Two equal rooms joined by two doors

The hard box 0 < x < 10, 0 < y < 8 has a thin hard wall at x = 5, open for 0 < y < 1 and 5 < y < 8. Bound the lowest levels of the continuum −∇².

Bounds, including those on the lowest level's shift, are rounded outwards (lower ones down, upper ones up). Gaps and the shift come from the printed numbers.

Without the wall, the first levels are 41π²/1600 = 0.2529 and 89π²/1600 = 0.548997. With the doors shut, the first is 89π²/1600 = 0.548997. At energy E, the mode sin qy with q = mπ/8 has κ = √(q² − E), and with unit value at the wall and zero at both ends, its slope drops there by D = 2κ coth 5κ.

Weinstein's method lowers the levels by relaxing ψ = 0 on the wall to the single condition ∫gψ dy = 0. Take g = 1 on (1.25, 4.75) and 4 on (4.75, 5), so that G = ∫g sin qy dy = [cos(5q/4) + 3 cos(19q/4) − 4 cos(5q)]/q. At E = 0.487:

m | κ | D | G | G²/D ≤
1 | 0.576877i | −4.386 | 3.926 | −3.514
2 | 0.3603 | 0.7610 | 1.1327 | 1.686
3 | 0.9492 | 1.899 | −1.0852 | 0.621
4 | 1.4073 | 2.815 | 0.487 | 0.085
5 | 1.8353 | 3.671 | −0.032 | 0.001
6 | 2.2505 | 4.501 | −1.368 | 0.416
7 | 2.659 | 5.318 | 0.058 | 0.001
8 | 3.063 | 6.126 | 0.373 | 0.023
9 | 3.4647 | 6.929 | −0.915 | 0.121
10 | 3.8645 | 7.729 | 0.079 | 0.001

The later terms add at most 0.516, for a total of at most −0.043. A negative total means that the constraint removes the one level below E, so λ₁ ≥ 0.487. From above, let ψ solve −∇²ψ = Eψ in each room. Across the doors it is piecewise linear, with 0 at the ends and 0 at 0.5, 1 at 5.5 and 1 at 6.5. Its transform is F = [−2 sin(5q) + 2 sin(11q/2) + 2/3 sin(13q/2)]/q². At E = 0.501:

m | κ | D | F | F²D ≤
1 | 0.5888866i | −5.8961 | 1.20328 | −8.536
2 | 0.3404 | 0.7276 | −1.701 | 2.106
3 | 0.94176 | 1.8838 | 1.3037 | 3.202
4 | 1.4023 | 2.8046 | −0.4285 | 0.515
5 | 1.8315 | 3.663 | −0.2765 | 0.281
6 | 2.2474 | 4.495 | 0.4386 | 0.865
7 | 2.656 | 5.312 | −0.171 | 0.156
8 | 3.061 | 6.122 | −0.135 | 0.112
9 | 3.4627 | 6.925 | 0.1925 | 0.257
10 | 3.8627 | 7.725 | −0.026 | 0.006

The later terms add at most 1.007, for a total of at most −0.029. This has the sign of ∫|∇ψ|² − Eψ², so λ₁ ≤ 0.501. With several functions of each kind the sums become matrices, whose negative eigenvalues count the levels. The first row below starts afresh, with a constant g on each piece of wall and a single hat function in each door, and later rows subdivide these, most finely near the wall's tips. Levels that the first row already fixes to within 0.05% are left out.

functions g, ψ | λ₁ | λ₃ | λ₅ | λ₁'s gap/shift | time
1, 2 | 0.455 to 0.514 | 0.783 to 0.917 | 1.360 to 1.448 | 111% | 0.2 s
6, 5 | 0.4936 to 0.4985 | 0.8894 to 0.8993 | 1.399 to 1.415 | 9.2% | 0.2 s
12, 12 | 0.4952 to 0.4964 | 0.8933 to 0.8954 | 1.402 to 1.407 | 2.3% | 0.3 s
22, 27 | 0.49571 to 0.49582 | 0.8941 to 0.8944 | 1.403 to 1.405 | 0.21% | 0.3 s

The shift of λ₁ from the shut room is 0.05317 to 0.05329, and the table divides by the first. This shift is also the splitting from the lowest odd state, since that ignores the doors.